A rotor, row by row in Fourier space

(a) A particle on a ring has H = (p − 1/3)² + V on 2π-periodic functions, with p = −i d/dθ and V = −cos θ − 4 cos 2θ. Enclose its lowest energy E₀.
(b) As in (a), with V = −4 cos θ − 4 cos 2θ.

Bounds are rounded outwards (lower ones down, upper ones up). Gaps and percentages come from the rounded numbers as printed.

(a) On e^(inθ), H has the diagonal dₙ = (n − 1/3)², with −1/2 at distance 1 and −2 at distance 2. For weights wₙ > 0, 2|ab| ≤ ta² + b²/t with t = wₘ/wₙ on each link shows that H ≥ E if (dₙ − E)wₙ ≥ Σ|Hₙₘ|wₘ, summed over m ≠ n, in every row. Start from w = 1 and raise the weights to the least integers that work.

For E = −3 the weights are 2, 4, 5, 5, 3, 2 at n = −2, …, 3:
  n = −2: (76/9)·2 = 152/9 ≥ (1/2)(1 + 4) + 2(1 + 5) = 29/2
  n = −1: (43/9)·4 = 172/9 ≥ (1/2)(2 + 5) + 2(1 + 5) = 31/2
  n = 0: (28/9)·5 = 140/9 ≥ (1/2)(4 + 5) + 2(2 + 3) = 29/2
  n = 1: (31/9)·5 = 155/9 ≥ (1/2)(5 + 3) + 2(4 + 2) = 16
  n = 2: (52/9)·3 = 52/3 ≥ (1/2)(5 + 2) + 2(5 + 1) = 31/2
  n = 3: (91/9)·2 = 182/9 ≥ (1/2)(3 + 1) + 2(5 + 1) = 14
Further out w = 1, the left side is at least 127/9 and the right at most 23/2. So E₀ ≥ −3.

For E = −12/5 the weights are 2, 6, 15, 31, 47, 43, 25, 11, 4, 2 at n = −4, …, 5:
  n = −4: (953/45)·2 = 1906/45 ≥ (1/2)(1 + 6) + 2(1 + 15) = 71/2
  n = −3: (608/45)·6 = 1216/15 ≥ (1/2)(2 + 15) + 2(1 + 31) = 145/2
  n = −2: (353/45)·15 = 353/3 ≥ (1/2)(6 + 31) + 2(2 + 47) = 233/2
  n = −1: (188/45)·31 = 5828/45 ≥ (1/2)(15 + 47) + 2(6 + 43) = 129
  n = 0: (113/45)·47 = 5311/45 ≥ (1/2)(31 + 43) + 2(15 + 25) = 117
  n = 1: (128/45)·43 = 5504/45 ≥ (1/2)(47 + 25) + 2(31 + 11) = 120
  n = 2: (233/45)·25 = 1165/9 ≥ (1/2)(43 + 11) + 2(47 + 4) = 129
  n = 3: (428/45)·11 = 4708/45 ≥ (1/2)(25 + 4) + 2(43 + 2) = 209/2
  n = 4: (713/45)·4 = 2852/45 ≥ (1/2)(11 + 2) + 2(25 + 1) = 117/2
  n = 5: (1088/45)·2 = 2176/45 ≥ (1/2)(4 + 1) + 2(11 + 1) = 53/2
Further out w = 1, the left side is at least 1388/45 and the right at most 31/2. So E₀ ≥ −12/5 = −2.4.

The amplitudes 1, 3, 6, 9, 8, 5, 2, 1 from n = −3 give E₀ ≤ [100/9 + 49 + 64 + 9 + 256/9 + 625/9 + 256/9 + 121/9 − (3 + 18 + 54 + 72 + 40 + 10 + 2) − 4(6 + 27 + 48 + 45 + 16 + 5)]/(1 + 9 + 36 + 81 + 64 + 25 + 4 + 1) = −4627/1989 < −2.326.

So −2.400 ≤ E₀ ≤ −2.326, a gap of 2.8% of the zero-point energy (2.65). Numerically (uncertified) E₀ ≈ −2.3497. On the same scale the lower bounds −3.000 and −2.400 miss it by 25% and 1.9%, and the upper by 0.89%.

(b) On e^(inθ), H has the diagonal dₙ = (n − 1/3)², with −2 at distance 1 and −2 at distance 2.

For E = −11/2 the weights are 2, 4, 7, 10, 9, 6, 3, 2 at n = −3, …, 4:
  n = −3: (299/18)·2 = 299/9 ≥ 2(1 + 4) + 2(1 + 7) = 26
  n = −2: (197/18)·4 = 394/9 ≥ 2(2 + 7) + 2(1 + 10) = 40
  n = −1: (131/18)·7 = 917/18 ≥ 2(4 + 10) + 2(2 + 9) = 50
  n = 0: (101/18)·10 = 505/9 ≥ 2(7 + 9) + 2(4 + 6) = 52
  n = 1: (107/18)·9 = 107/2 ≥ 2(10 + 6) + 2(7 + 3) = 52
  n = 2: (149/18)·6 = 149/3 ≥ 2(9 + 3) + 2(10 + 2) = 48
  n = 3: (227/18)·3 = 227/6 ≥ 2(6 + 2) + 2(9 + 1) = 36
  n = 4: (341/18)·2 = 341/9 ≥ 2(3 + 1) + 2(6 + 1) = 22
Further out w = 1, the left side is at least 437/18 and the right at most 16. So E₀ ≥ −11/2 = −5.5.

For E = −31/6 the weights are 2, 5, 11, 21, 29, 27, 17, 8, 3 at n = −4, …, 4:
  n = −4: (431/18)·2 = 431/9 ≥ 2(1 + 5) + 2(1 + 11) = 36
  n = −3: (293/18)·5 = 1465/18 ≥ 2(2 + 11) + 2(1 + 21) = 70
  n = −2: (191/18)·11 = 2101/18 ≥ 2(5 + 21) + 2(2 + 29) = 114
  n = −1: (125/18)·21 = 875/6 ≥ 2(11 + 29) + 2(5 + 27) = 144
  n = 0: (95/18)·29 = 2755/18 ≥ 2(21 + 27) + 2(11 + 17) = 152
  n = 1: (101/18)·27 = 303/2 ≥ 2(29 + 17) + 2(21 + 8) = 150
  n = 2: (143/18)·17 = 2431/18 ≥ 2(27 + 8) + 2(29 + 3) = 134
  n = 3: (221/18)·8 = 884/9 ≥ 2(17 + 3) + 2(27 + 1) = 96
  n = 4: (335/18)·3 = 335/6 ≥ 2(8 + 1) + 2(17 + 1) = 54
Further out w = 1, the left side is at least 485/18 and the right at most 26. So E₀ ≥ −31/6 > −5.167.

The amplitudes 1, 2, 5, 10, 14, 13, 8, 4, 1 from n = −4 give E₀ ≤ [169/9 + 400/9 + 1225/9 + 1600/9 + 196/9 + 676/9 + 1600/9 + 1024/9 + 121/9 − 4(2 + 10 + 50 + 140 + 182 + 104 + 32 + 4) − 4(5 + 20 + 70 + 130 + 112 + 52 + 8)]/(1 + 4 + 25 + 100 + 196 + 169 + 64 + 16 + 1) = −2905/576 < −5.043.

So −5.167 ≤ E₀ ≤ −5.043, a gap of 4.2% of the zero-point energy (2.94). Numerically (uncertified) E₀ ≈ −5.0648. On the same scale the lower bounds −5.500 and −5.167 miss it by 15% and 3.5%, and the upper by 0.74%.